When does the finite-range well 1 + 8r⁶ first bind in the s wave? Pointwise and averaged bounds

Take H = −∇² − g v(r) (ħ = 1, mass ½) in the continuum in three dimensions, with v(r) = 1 + 8r⁶ for r < 1 and v = 0 beyond. Bound states with ℓ = 0 appear at g = g₁, g₂, …. Write the radial function at zero energy as f, and bound g₁ by iterating from f₀ = 1. Compare the start 1 − r²/3, and the case of ℓ = 1.

Bounds are rounded outwards (lower ones down, upper ones up), and Temple's parameter ρ is rounded down. Errors and gaps come from the printed numbers.

Let h = Gf be the bounded solution of −h″ − 2h′/r = v f on r ≤ 1 with h′(1) = −h(1), which joins on to the radial function 1/r outside. G has a positive kernel and eigenvalues 1/gⱼ, so g₁ lies between the extremes of f/Gf for any positive f (Collatz–Wielandt). Put fₙ₊₁ = Gfₙ.

v f₀ = 1 + 8r⁶
f₁ = 3/2 − r²/6 − r⁸/9
f₀/f₁ has its minimum 1/(3/2) = 2/3 ≈ 0.66667 at r = 0, and has its maximum 1/(11/9) = 9/11 ≈ 0.81818 at r = 1. Indeed f₀ − (2/3)f₁ = r²(3 + 2r⁶)/27 ≥ 0.
v f₁ = 3/2 − r²/6 + 12r⁶ − 13r⁸/9 − 8r¹⁴/9
f₂ = 241/120 − r²/4 + r⁴/120 − r⁸/6 + 13r¹⁰/990 + r¹⁶/306
f₁/f₂ has its minimum (3/2)/(241/120) = 180/241 ≈ 0.74689 at r = 0, and has its maximum (11/9)/(4534/2805) = 10285/13602 ≈ 0.75614 at r = 1. Indeed f₁ − (180/241)f₂ = r²(16269 − 5049r² + 10846r⁶ − 7956r⁸ − 1980r¹⁴)/811206 ≥ 0.

G is symmetric, so aᵢ₊ⱼ = ∫₀¹ r² v fᵢ fⱼ dr depends only on i + j, and each aₖ/aₖ₊₁ is a Rayleigh quotient above g₁.
a₀ = 1/3 + 8/9 = 11/9 ≈ 1.222222
a₁ = 1/2 − 1/30 + 4/3 − 13/99 − 8/153 = 4534/2805 ≈ 1.616399, a₀/a₁ = 10285/13602 ≈ 0.7561388
a₂ ≈ 2.1433041, a₁/a₂ ≈ 0.7541624
a₃ ≈ 2.8423598, a₂/a₃ ≈ 0.7540580
a₄ ≈ 3.7694487, a₃/a₄ ≈ 0.7540519

Temple's inequality needs a number ρ ≤ g₂. Here Tr G = ∫₀¹ r v dr = 3/2 = 1.5, so g₁ ≤ a₁/a₂ ≤ 0.7542 gives g₂ ≥ 1/(3/2 − 1/0.7542) ≥ 5.74. With ρ = 5.74, g₁ ≥ (ρaₖ₊₁ − aₖ)/(ρaₖ₊₂ − aₖ₊₁) if the numerator is positive, and k = 0 gives about 8.05591/10.6862. The row for fₙ gives the extremes of fₙ₋₁/fₙ, and then Temple's lower and Rayleigh's upper bound from the unrounded moments up to a₂ₙ, each pair with its relative gap.

iterate | least ratio | greatest | gap/g₁ | Temple | Rayleigh | gap/g₁
f₁ | 0.666 | 0.819 | 20% | 0.75386 | 0.75417 | 0.041%
f₂ | 0.7468 | 0.7562 | 1.2% | 0.75405094 | 0.75405187 | 0.00012%

A validated node count gives 0.7540514739 < g₁ < 0.7540514740, and g₂ ≈ 12.31. Measured from the middle of that interval, the last step divided the least ratio's error by 12 and Rayleigh's by 300.

Starting instead from f₀ = 1 − r²/3:
v f₀ = 1 − r²/3 + 8r⁶ − 8r⁸/3
f₁ = 23/20 − r²/6 + r⁴/60 − r⁸/9 + 4r¹⁰/165
f₀/f₁ has its minimum (2/3)/(452/495) = 165/226 ≈ 0.73009 at r = 1, and has its maximum 1/(23/20) = 20/23 ≈ 0.86957 at r = 0. Indeed f₀ − (165/226)f₁ = (1 − r²)²(435 + 296r² + 124r⁴ − 48r⁶)/2712 ≥ 0.
v f₁ = 23/20 − r²/6 + r⁴/60 + 46r⁶/5 − 13r⁸/9 + 26r¹⁰/165 − 8r¹⁴/9 + 32r¹⁶/165
f₂ = 17939/11880 − 23r²/120 + r⁴/120 − r⁶/2520 − 23r⁸/180 + 13r¹⁰/990 − r¹²/990 + r¹⁶/306 − 16r¹⁸/28215
f₁/f₂ has its minimum (452/495)/(1357954/1119195) = 510986/678977 ≈ 0.75258 at r = 1, and has its maximum (23/20)/(17939/11880) = 13662/17939 ≈ 0.76158 at r = 0. Indeed f₁ − (510986/678977)f₂ = (1 − r²)²(54802960 + 19176251r² + 25474458r⁴ + 32977132r⁶ − 19806640r⁸ − 14674632r¹⁰ − 6476708r¹² + 1721216r¹⁴)/4033123380 ≥ 0.
a₀ = 1/3 − 2/15 + 1/63 + 8/9 − 16/33 + 8/117 = 31004/45045 ≈ 0.6882895
a₁ = 596024/654075 ≈ 0.9112472, a₀/a₁ ≈ 0.7553269
a₂ ≈ 1.208343, a₁/a₂ ≈ 0.7541296
So a₁/a₂ gives g₁ ≤ 0.754130, an error of 0.010% instead of 0.016%, and f₁/f₂ lies between 0.7525 and 0.7616, a gap of 1.2% again.

For ℓ = 1, the radial function is r f, −h″ − 4h′/r = v f with h′(1) = −3h(1), and aᵢ₊ⱼ = ∫₀¹ r⁴ v fᵢ fⱼ dr. From f₀ = 1:
v f₀ = 1 + 8r⁶
f₁ = 1/2 − r²/10 − r⁸/11
f₀/f₁ has its minimum 1/(1/2) = 2 at r = 0, and has its maximum 1/(17/55) = 55/17 ≈ 3.2353 at r = 1. Indeed f₀ − 2f₁ = r²(11 + 10r⁶)/55 ≥ 0.
v f₁ = 1/2 − r²/10 + 4r⁶ − 49r⁸/55 − 8r¹⁴/11
f₂ = 433/2200 − r²/20 + r⁴/280 − r⁸/22 + 49r¹⁰/7150 + r¹⁶/418
f₁/f₂ has its minimum (1/2)/(433/2200) = 1100/433 ≈ 2.5404 at r = 0, and has its maximum (17/55)/(10858/95095) = 29393/10858 ≈ 2.7070 at r = 1. Indeed f₁ − (1100/433)f₂ = r²(2225223 − 747175r² + 2022930r⁶ − 1433740r⁸ − 500500r¹⁴)/82352270 ≥ 0.
a₀ = 1/5 + 8/11 = 51/55 ≈ 0.9272727
a₁ = 1/10 − 1/70 + 4/11 − 49/715 − 8/209 = 32574/95095 ≈ 0.3425417, a₀/a₁ = 29393/10858 ≈ 2.707036
a₂ ≈ 0.128148735, a₁/a₂ ≈ 2.673001
a₃ ≈ 0.0480095461, a₂/a₃ ≈ 2.669234
a₄ ≈ 0.0179894264, a₃/a₄ ≈ 2.668765
Tr G = 1/2 = 0.5 and g₁ ≤ a₁/a₂ ≤ 2.674 allow ρ = 7.93. Temple's quotient at f₂ is about 0.252567/0.0946466, so the moments give 2.66852 ≤ g₁ ≤ 2.668765, while f₁/f₂ lies between 2.54 and 2.708. These gaps are 0.0092% and 6.3% of the node count's g₁ ≈ 2.6687.